Cutting planes from counting electrons and coupling spins: 7 electrons in 8 orbitals of the radical cation of cis-hex-3-ene-1,5-diyne with its C4–C5 bond stretched to 2.70 Å

C₆H₄⁺, the radical cation of cis-hex-3-ene-1,5-diyne (SMILES C#C/C=C\C#C, with its heavy atoms numbered from the left), with its C4–C5 bond stretched from 1.38 to 2.70 Å. It lies in the xy plane. Bond lengths in Å: C3–C4 1.39; C5–C6 1.22. We keep 7 electrons in 8 localized ROHF/6-31G orbitals of the doublet, and freeze the other 32. Filled in the mean field: 1 = σ(C4–C5), 2 = πz(C5–C6), 3 = π(C5–C6). Half filled: 4 = pz(C1) − pz(C3) − pz(C4). Empty: 5 = σ*(C4–C5), 6 = πz*(C3–C4), 7 = π*(C5–C6), 8 = πz*(C5–C6).

H = Σ h_pq E_pq + ½ Σ (pq|rs)(E_pq E_rs − δ_qr E_ps), where E_pq = a_p†a_q + b_p†b_q, and a and b annihilate up and down electrons. Our bounds are for this finite model, defined by these rounded integrals, with h_pq = h_qp, (pq|rs) = (qp|rs) = (rs|pq) and all others zero. Repulsion integrals under 5 were replaced by their mean field. All energies are in millihartree.
h11 = −2464, h22 = −2595, h33 = −2596, h44 = −1711, h55 = −2411, h66 = −1466, h77 = −2284, h88 = −2284, h13 = 2, h15 = 334, h24 = −24, h26 = −15, h28 = −184, h37 = −183, h46 = −214, h57 = −5, h68 = 13
(11|11) = 450, (11|22) = 286, (11|33) = 286, (11|44) = 276, (11|55) = 462, (11|66) = 298, (11|77) = 296, (11|88) = 296, (22|22) = 479, (22|33) = 440, (22|44) = 138, (22|55) = 318, (22|66) = 140, (22|77) = 449, (22|88) = 485, (33|33) = 479, (33|44) = 138, (33|55) = 317, (33|66) = 140, (33|77) = 485, (33|88) = 449, (44|44) = 358, (44|55) = 281, (44|66) = 386, (44|77) = 139, (44|88) = 139, (55|55) = 503, (55|66) = 308, (55|77) = 330, (55|88) = 331, (66|66) = 479, (66|77) = 141, (66|88) = 141, (77|77) = 514, (77|88) = 473, (88|88) = 514
(12|12) = 13, (13|13) = 13, (14|14) = 11, (15|15) = 180, (16|16) = 12, (17|17) = 19, (18|18) = 19, (23|23) = 19, (25|25) = 14, (27|27) = 14, (28|28) = 144, (35|35) = 14, (37|37) = 144, (38|38) = 14, (45|45) = 10, (46|46) = 111, (56|56) = 12, (57|57) = 21, (58|58) = 21, (78|78) = 20
(11|15) = 6, (11|28) = 79, (11|37) = 79, (11|46) = 77, (22|15) = −113, (22|24) = 11, (22|26) = 7, (22|28) = 7, (22|37) = 6, (22|46) = 18, (33|15) = −113, (33|24) = 10, (33|26) = 6, (33|28) = 6, (33|37) = 7, (33|46) = 17, (44|15) = 91, (44|24) = −8, (44|26) = −5, (44|28) = 21, (44|37) = 21, (44|46) = 29, (44|48) = 5, (55|15) = −16, (55|28) = 95, (55|37) = 95, (55|46) = 81, (66|15) = 107, (66|24) = −8, (66|26) = −5, (66|28) = 23, (66|37) = 23, (66|46) = 8, (66|48) = 6, (77|15) = −122, (77|24) = 10, (77|26) = 6, (77|37) = −5, (77|46) = 18, (88|15) = −122, (88|24) = 12, (88|26) = 7, (88|28) = −5, (88|46) = 18
(12|18) = 14, (12|25) = −13, (12|58) = −15, (13|17) = 14, (13|35) = −13, (13|57) = −15, (14|16) = 11, (14|45) = 10, (14|56) = 10, (15|24) = −7, (15|26) = −6, (15|28) = −47, (15|37) = −47, (15|46) = 46, (16|45) = 10, (16|56) = 11, (17|35) = −14, (17|57) = −19, (18|25) = −14, (18|58) = −20, (23|78) = 18, (25|58) = 16, (27|38) = 14, (28|37) = 115, (28|46) = 6, (28|48) = 5, (35|57) = 16, (37|46) = 6, (45|56) = 10

How far can a lower bound on the energy E of the lowest doublet be raised by linear inequalities that can be derived by hand, with no new matrix conditions? The variational 2-RDM (two-electron reduced density matrix) lower bound, or bootstrap, is a semidefinite program. Its unknowns are the one- and two-body moments (expectation values), and it minimizes ⟨H⟩ under conditions that the true state meets. The moments that it finds, the minimizer, need not be those of any state. They can be taken real, and averaged over spin rotations and the changes of orbitals' signs that leave H unchanged. For an open shell, averaging over rotations makes the program smaller but the bound weaker. We start with the sum rules ⟨N⟩ = 7, ⟨E_pq N⟩ = 7⟨E_pq⟩ and ⟨S²⟩ = ¾, and with ⟨O†O⟩ ≥ 0 for every O that removes two electrons (the P condition), adds two (Q) or moves one (G). At each step we try several further conditions, and keep the cheapest that gains at least half as much as the best.

For orbital 1, say, α1 = a1†a1, β1 = b1†b1, α1′ = 1 − α1, n1 = E11, m1 = 2 − n1, q1 = n1 − 1, S1 is its spin, and z1, s1 and d1 project on zero, single and double occupation. A configuration lists the number of electrons in each orbital. The upper bound comes from a truncated configuration-interaction (CI) trial state, here CI with a fixed number of electrons in each group of orbitals (2 in {1,5}, 2 in {2,8}, 2 in {3,7}, 1 in {4,6}), at −10719.886. Its main configurations, with their weights rounded down, are 22210000 78.5%, 02212000 10.4%, 21110011 1.9%, 12211000 1.9%, 20210002 1.7%, 22010020 1.7%. We build several such states with the help of full CI, which is affordable here, and pick one with a small error. Full CI also guides the search, by showing how much is left to gain. Numbers are computed in floating point unless they are called proved. Proved bounds are rounded outwards. Unproved energies and gains can be off by 1 in their last digit, as we round them so that they add up. Working uses the printed numbers, an expectation value given without working uses the unrounded moments, and a 0 may be a small number rounded.

Step 1. P, Q and G give −10746.752, which leaves a gap of 26.866. We show a few of the moments, rounded, in units of 10⁻³. We mostly pick ones that differ a lot from the trial state's, or that a test below depends on.
moment | meaning | trial state | minimizer
d8 | πz*(C5–C6) doubly occupied | 24 | 36
q4 | excess electrons in orbital 4 | −4 | 82
m1n5 | holes in σ(C4–C5) times electrons in σ*(C4–C5) | 495 | 547
m2n8 | holes in πz(C5–C6) times electrons in πz*(C5–C6) | 128 | 174
S2·S4 | spin correlation of πz(C5–C6) and orbital 4 | −1 | −85
S3·S8 | spin correlation of π(C5–C6) and πz*(C5–C6) | 5 | 11
E51 | an electron from σ(C4–C5) to σ*(C4–C5) | −22 | −71
Against the trial state, the minimizer changes the terms of H that move no electrons by +31.32. Among the others, it saves most on moving an electron from σ(C4–C5) to σ*(C4–C5) (−17.64), then two electrons from σ(C4–C5) and orbital 4 to σ*(C4–C5) and πz*(C3–C4) (−7.96), then two electrons from πz(C5–C6) and π(C5–C6) to π*(C5–C6) and πz*(C5–C6) (−6.00).

To find the numbered tests, we scan thousands of simple inequalities at the minimizer, and pick a few that it breaks, favouring short ones with a large estimated gain.

(1) X = q4 + n5 + n6 − m1, the electrons in σ(C4–C5), orbital 4, σ*(C4–C5) and πz*(C3–C4) less 3, takes integer values, so X² ≥ X.
⟨X⟩ = ⟨q4 + n5 + n6 − m1⟩ = 82 + 352 + 19 − 282 = 171
⟨X²⟩ = ⟨1 + m1 + n5 + n6 + 2 z1 − s4 + 2 d5 + 2 d6 − 2 m1q4 − 2 m1n5 − 2 m1n6 + 2 q4n5 + 2 q4n6 + 2 n5n6⟩ = 1000 + 282 + 352 + 19 + 2(133) − 914 + 2(115) + 2(6) − 2(15) − 2(547) − 2(26) + 2(−14) + 2(−16) + 2(20) = 51
⟨½X(X − 1)⟩ = ½(51) − ½(171) = −60, which is impossible. The trial state gives 0.

(2) The spin of π(C5–C6) can couple to πz*(C5–C6) only while that holds one electron, and S3·S8 is −¾ in a singlet and ¼ in a triplet. So S3·S8 ≤ ¼ s8.
⟨¼ s8 − S3·S8⟩ = ¼(23) − 11 = −5.25, which is impossible. The trial state gives 2.8. Mixing in 5.25/8.05 ≈ 65% of the trial state would repair it, so alone it can close at most that much of the gap.

(3) X = α2′ + β2′ + α3′ − β7 − β8 takes integer values, so X(X − 1) ≥ 0.
⟨½X(X − 1)⟩ = ⟨β7 + β8 + α2′β2′ + α2′α3′ + β2′α3′ − α2′β7 − β2′β7 − α2′β8 − β2′β8 − α3′β7 − α3′β8 + β7β8⟩ = 48 + 47 + 29 + 3 + 12 − 16 − 9 − 40 − 47 − 40 − 17 + 7 = −23, which is impossible. The trial state gives 7.5. So alone it can close at most 23/30.5 ≈ 75% of the gap.

A condition's cost is its number of Lagrange multipliers: one for an equation or inequality, and r(r + 1)/2 for each spin block with r rows, which makes 6304 for P, Q and G. Its gain is the rise in the bound when we add it and solve again.
condition | cost | gain
(1) alone | 1 | 3.983
(2) alone | 1 | 0.042
(3) alone | 1 | 1.391
(2) for every choice of orbitals | 56 | 0.076
We keep (1) alone, and the gap falls to 22.883.

Step 2.
moment | meaning | trial state | minimizer
d6 | πz*(C3–C4) doubly occupied | 0 | 7
q4 | excess electrons in orbital 4 | −4 | 91
s4 | orbital 4 singly occupied | 996 | 904
m3n7 | holes in π(C5–C6) times electrons in π*(C5–C6) | 128 | 169
E51 | an electron from σ(C4–C5) to σ*(C4–C5) | −22 | −67

(4) X = m3 − n7, or 2 less the electrons in π(C5–C6) and π*(C5–C6), takes integer values, so X² ≥ X.
⟨X⟩ = ⟨m3 − n7⟩ = 153 − 95 = 58
⟨X²⟩ = ⟨m3 + n7 + 2 z3 + 2 d7 − 2 m3n7⟩ = 153 + 95 + 2(30) + 2(32) − 2(169) = 34
⟨½X(X − 1)⟩ = ½(34) − ½(58) = −12, which is impossible. The trial state gives 0.

(5) The spin of πz*(C3–C4) can't pair fully with orbital 4 and σ*(C4–C5) at once. They have spin j ≤ 1, and its product with a spin ½ is at least −(j + 1)/2. So S6·(S4 + S5) ≥ −s6.
⟨s6 + S4·S6 + S5·S6⟩ = 2 + (−1) + (−6) = −5, which is impossible. The trial state gives 2. So alone it can close at most 5/7 ≈ 71% of the gap.

condition | cost | gain
(4) alone | 1 | 0.186
(5) alone | 1 | 0.115
(3) alone | 1 | 0.000
(4) and (5) | 2 | 0.296
(4) for every choice of orbitals | 28 | 0.556
(2) for every choice of orbitals | 56 | 0.095
(5) for every choice of orbitals | 168 | 0.170
The last addition has cut the gain of (3) from 1.391 to 0.000. We keep (4) and (5), and the gap falls to 22.587.

Step 3.
moment | meaning | trial state | minimizer
q4 | excess electrons in orbital 4 | −4 | 80
s4 | orbital 4 singly occupied | 996 | 915
z2 | πz(C5–C6) empty | 24 | 32
m2n8 | holes in πz(C5–C6) times electrons in πz*(C5–C6) | 128 | 171
E51 | an electron from σ(C4–C5) to σ*(C4–C5) | −22 | −62

(6) X = m2 − n8, or 2 less the electrons in πz(C5–C6) and πz*(C5–C6), takes integer values, so X² ≥ X.
⟨X⟩ = ⟨m2 − n8⟩ = 154 − 95 = 59
⟨X²⟩ = ⟨m2 + n8 + 2 z2 + 2 d8 − 2 m2n8⟩ = 154 + 95 + 2(32) + 2(34) − 2(171) = 39
⟨½X(X − 1)⟩ = ½(39) − ½(59) = −10, which is impossible. The trial state gives 0.

A triangle inequality says that the probabilities of an occupation pattern on three spin orbitals and of its opposite have a nonnegative sum.
condition | cost | gain
(6) alone | 1 | 0.163
(3) alone | 1 | 0.000
(6) for every choice of orbitals | 28 | 0.424
(2) for every choice of orbitals | 56 | 0.032
all triangle inequalities | 1120 | 0.666
We keep (6) for every choice of orbitals, and the gap falls to 22.163.

Step 4.
moment | meaning | trial state | minimizer
q4 | excess electrons in orbital 4 | −4 | 69
s4 | orbital 4 singly occupied | 996 | 920
m1n5 | holes in σ(C4–C5) times electrons in σ*(C4–C5) | 495 | 543
m1n7 | holes in σ(C4–C5) times electrons in π*(C5–C6) | 30 | 93
E51 | an electron from σ(C4–C5) to σ*(C4–C5) | −22 | −59
Against the trial state, the minimizer changes the terms of H that move no electrons by +44.60. Among the others, it saves most on moving an electron from σ(C4–C5) to σ*(C4–C5) (−25.26), then two electrons from πz(C5–C6) and π(C5–C6) to π*(C5–C6) and πz*(C5–C6) (−8.73).

(7) X = α5 + β5 + α7 − α1′ − β1′ takes integer values, so X(X − 1) ≥ 0.
⟨½X(X − 1)⟩ = ⟨α1′ + β1′ + α1′β1′ − α1′α5 − β1′α5 − α1′β5 − β1′β5 − α1′α7 − β1′α7 + α5β5 + α5α7 + β5α7⟩ = 144 + 144 + 131 − 142 − 129 − 129 − 142 − 23 − 24 + 120 + 13 + 20 = −17, which is impossible. The trial state gives 0.

condition | cost | gain
(7) alone | 1 | 0.247
(2) for every choice of orbitals | 56 | 0.035
(7) for every choice of orbitals | 168 | 0.380
all triangle inequalities | 1120 | 0.359
We keep (7) alone, and the gap falls to 21.916.

Step 5.
moment | meaning | trial state | minimizer
q4 | excess electrons in orbital 4 | −4 | 81
s4 | orbital 4 singly occupied | 996 | 907
m2n8 | holes in πz(C5–C6) times electrons in πz*(C5–C6) | 128 | 169
m3n7 | holes in π(C5–C6) times electrons in π*(C5–C6) | 128 | 167
E51 | an electron from σ(C4–C5) to σ*(C4–C5) | −22 | −60

(8) X = α2′ + α3′ − α7 − α8 takes integer values, so X(X − 1) ≥ 0.
⟨½X(X − 1)⟩ = ⟨α7 + α8 + α2′α3′ − α2′α7 − α2′α8 − α3′α7 − α3′α8 + α7α8⟩ = 47 + 47 + 6 − 8 − 47 − 47 − 9 + 6 = −5, which is impossible. The trial state gives 5.8. So alone it can close at most 5/10.8 ≈ 46% of the gap.

condition | cost | gain
(8) alone | 1 | 0.285
(2) for every choice of orbitals | 56 | 0.038
all triangle inequalities | 1120 | 0.202
We keep (8) alone, and the gap falls to 21.631.

Erdahl's T1 condition is ⟨O†O + OO†⟩ ≥ 0 for any sum O of products of three annihilators. The three-body terms cancel. T2 is like T1, but for products of a creator followed by two annihilators. T2′ extends T2 by letting each of its two squares add its own single annihilators, on any of the same orbitals, to O.
These five additions cost 33, and close 19% of the gap. Leaving out each addition in turn would lose 2.184, 0.221, 0.726, 0.269 and 0.285. For comparison, P, Q and G would leave 13.981 with all of T1 at a cost of 15792, or 5.711 with all of T2′ at a cost of 164856. On top of all of T2′, our inequalities would still gain 2.133, so it doesn't imply them all.

For the member of the multiplet with Sz = S, which S₊ annihilates, instead of the average over rotations, P, Q and G alone would cost 18200 and leave an energy gap of 22.744.

For the conditions that we kept, the Lagrange multipliers write H as a constant plus terms with nonnegative expectation values (a sum-of-squares certificate, too long to print). Rounding them and the trial state, checking in exact arithmetic and rounding the result outwards proves −10741.518 ≤ E ≤ −10719.886.
Evaluating the certificate in the trial state shows where the remaining gap is, rounded so as to add up: 4.406 in P, 1.346 in Q, 15.179 in G, 0.137 in (4) and (5) and 0.563 in (8). The other conditions have under 0.001 each. Full CI gives −10721.107, so 1.221 of the gap is the trial state's own error.